Bose–Hubbard model on the Union Jack lattice at filling 1/3

Each site of the infinite Union Jack lattice (a square lattice of A sites, with a B site in every square joined to its corners) holds any number of bosons, n = b†b. An A site (1/2 of all) has 4 square bonds and 4 diagonal bonds, and a B site has 4 diagonal bonds.
H = −Σ_square K_ij − 2 Σ_diagonal K_ij + Σ u_i, with K_ij = b_i†b_j + h.c. and u = 15n(n − 1).
Bound e, the lowest energy per site at mean density ⟨n⟩ = 1/3.

Bounds and percentage ranges are rounded outwards (lower ends down, upper ends up). Gaps and other percentages come from the printed numbers.

Anderson's bound writes H as a sum of overlapping cluster Hamiltonians h, each at least its lowest level. A chemical potential handles the density: replacing u by v = u + 9.8n shifts e by 49/15. Each h conserves N = Σ n, so small N can be diagonalized (levels at or near the minimum are rounded down, to certified floors). For the tail of large N, h is bounded by a sum of one-site floors, since ±K_ij ≤ n_i + n_j.
A square bond has h = −K₁₂ + (1/12)(v₁ + v₂). On |1, 1⟩, |2, 0⟩ (symmetrized) it is [49/30, −2; −2, 62/15]. For N = 0…2 the lowest levels are 0, −0.1834, 0.525. For whole n the floor is 1.25n² − (43/30)n ≥ 2n − 131/60 on each end, so h ≥ 2N − 131/30, which is at least 1.6333 from N = 3 on.
A diagonal bond, from A to B, has h = −2K₁₂ + (1/6)v₁ + ¼v₂. On |0, 2⟩, |1, 1⟩, |2, 0⟩ it is [12.4, −2√2, 0; −2√2, 49/12, −2√2; 0, −2√2, 124/15]. For N = 0…2 the lowest levels are 0, 0.0004, 2.029. For whole n the floor is 2.5n² − (43/15)n ≥ 0.6n − 29/30 on A and 3.75n² − 3.3n ≥ 0.6n − 0.15 on B, so h ≥ 0.6N − 67/60, which is at least 0.0833 from N = 2 on.
So e ≥ −49/15 − 0.1834 + 2 × 0 ≥ −3.451.

For the star of bonds around an A site, let h be 0.82u + 5.32n at the centre, plus the mean of 0.18u + 0.62n − 2K over its 4 square neighbours, plus the mean of u + 5.94n − 8K over its 4 diagonal neighbours. For N = 0…6 the lowest levels are 0, −1.248, −1.675, −1.843, −1.841, −1.677, −1.306, and none is below −0.616 from there to N = 14. For whole n the floor is 12.3n² − 16.98n ≥ 2n − 6.68 on the centre, 0.675n² − 1.02n ≥ 2n − 3.34 on each of 4 tips and 3.75n² − 4.265n ≥ 2n − 2.515 on each of 4 tips, so h ≥ 2N − 30.1, which is at least −0.1 from N = 15 on. The stars add up to H with u replaced by u + 5.94n, so e ≥ −1.98 + 1/2 × (−1.843) ≥ −2.902.

Trial states bound e from above. The best Gutzwiller product of one-site states that was found has probabilities P(0), P(1), … ≈ 0.634, 0.352, 0.014, <0.001, … with |⟨b⟩| = 0.57 on A, and 0.720, 0.274, 0.006, <0.001, … with |⟨b⟩| = 0.50 on B. From its unrounded amplitudes, on-site energy 0.31 and hopping −2.968 give e ≤ −2.658. Products of clusters of 2 sites, holding 1/4 of the diagonal bonds, give −2.670. Those of 3 sites, holding 1/6 of the square bonds and 1/3 of the diagonal bonds, give −2.676. Those of 4 sites, holding 1/4 of the square bonds and 1/2 of the diagonal bonds, give −2.687.

In the table, a cluster's bonds first have equal weights within a class, each with its share of its ends. Then each u, n and bond gets its own weight. The chemical potential is optimized for every entry. Sectors up to the listed N (lower for a row's smaller clusters) are certified one by one, on symmetric states, which hold the lowest level by Perron–Frobenius. A star's rim is the bonds among its tips. An asterisk means that the tail's floor is reached, so a higher N could do better. Gaps from the reweighted bounds to −2.687 are relative to T = 2.98, the size of the hopping energy in the cluster product.
clusters | sites | N ≤ | states in the largest sector | e ≥ (equal) | e ≥ (reweighted) | gap | seconds
bonds | 2, 2 | 24 | 25 | −3.450 | −3.416 | 24% | 0.2
triangles | 3 | 5 | 12 | −3.335 | −3.335 | 22% | 0.05
two triangles on one bond | 4, 4 | 6 | 50 | −3.088 | −3.055 | 12% | 0.2
stars | 9, 5 | 13 | 3047 | −2.938 | −2.902* | 7.2% | 1
stars with their rims | 9, 5 | 13 | 26284 | −2.955 | −2.887 | 6.7% | 5

Once averaged over the lattice's symmetries, a state has the same ⟨n⟩, ⟨u⟩ and ⟨K⟩ throughout each class, and reweighting exploits that. The optimum of the equally weighted stars with their rims has these uncertified averages (leaving out a cluster whose bonds' best weights are nearly 0, where any missing share lies):
part | averages | its best share of the class's u or K
α: 1 A site of degree 8 | ⟨n⟩ = 0.36, ⟨u⟩ = 0.29 | 0.66
β: 4 A sites of degree 3 | ⟨n⟩ = 0.38, ⟨u⟩ = 0.24 | 0.33
γ: 4 B sites of degree 3 | ⟨n⟩ = 0.27, ⟨u⟩ = 0.10 | 1.00
4 square bonds α–β | ⟨K⟩ = 0.66 | 1.00
4 diagonal bonds α–γ | ⟨K⟩ = 0.56 | 0.73
8 diagonal bonds β–γ | ⟨K⟩ = 0.60 | 0.27
After reweighting, ⟨u⟩ = 0.32 on A sites, ⟨u⟩ = 0.13 on B sites, ⟨K⟩ = 0.68 on square bonds and ⟨K⟩ = 0.61 on diagonal bonds. Leaving the weights of n, of u or of the bonds unoptimized gives −2.931, −2.935 or −2.942. With all weights free, also making equivalent sites agree on every P(n) up to n = 4 gives −2.886. Thus −2.886 ≤ e ≤ −2.687, and the Gutzwiller bound is too high by 0.97% to 7.7% of T.

With the hopping scaled by s, using reweighted stars:
s | e ≥ | Gutzwiller e ≤ | its largest |⟨b⟩|
1/4 | −0.672 | −0.589 | 0.51
1/2 | −1.387 | −1.237 | 0.54
3/4 | −2.133 | −1.930 | 0.56
5/4 | −3.688 | −3.411 | 0.58
3/2 | −4.486 | −4.184 | 0.59
2 | −6.108 | −5.768 | 0.60
As e is concave in s, the true hopping energy at s = 1 is at least (−6.108 + 2.687)/1 = −3.421 and at most (−2.687 + 0.672)/0.75 < −2.686.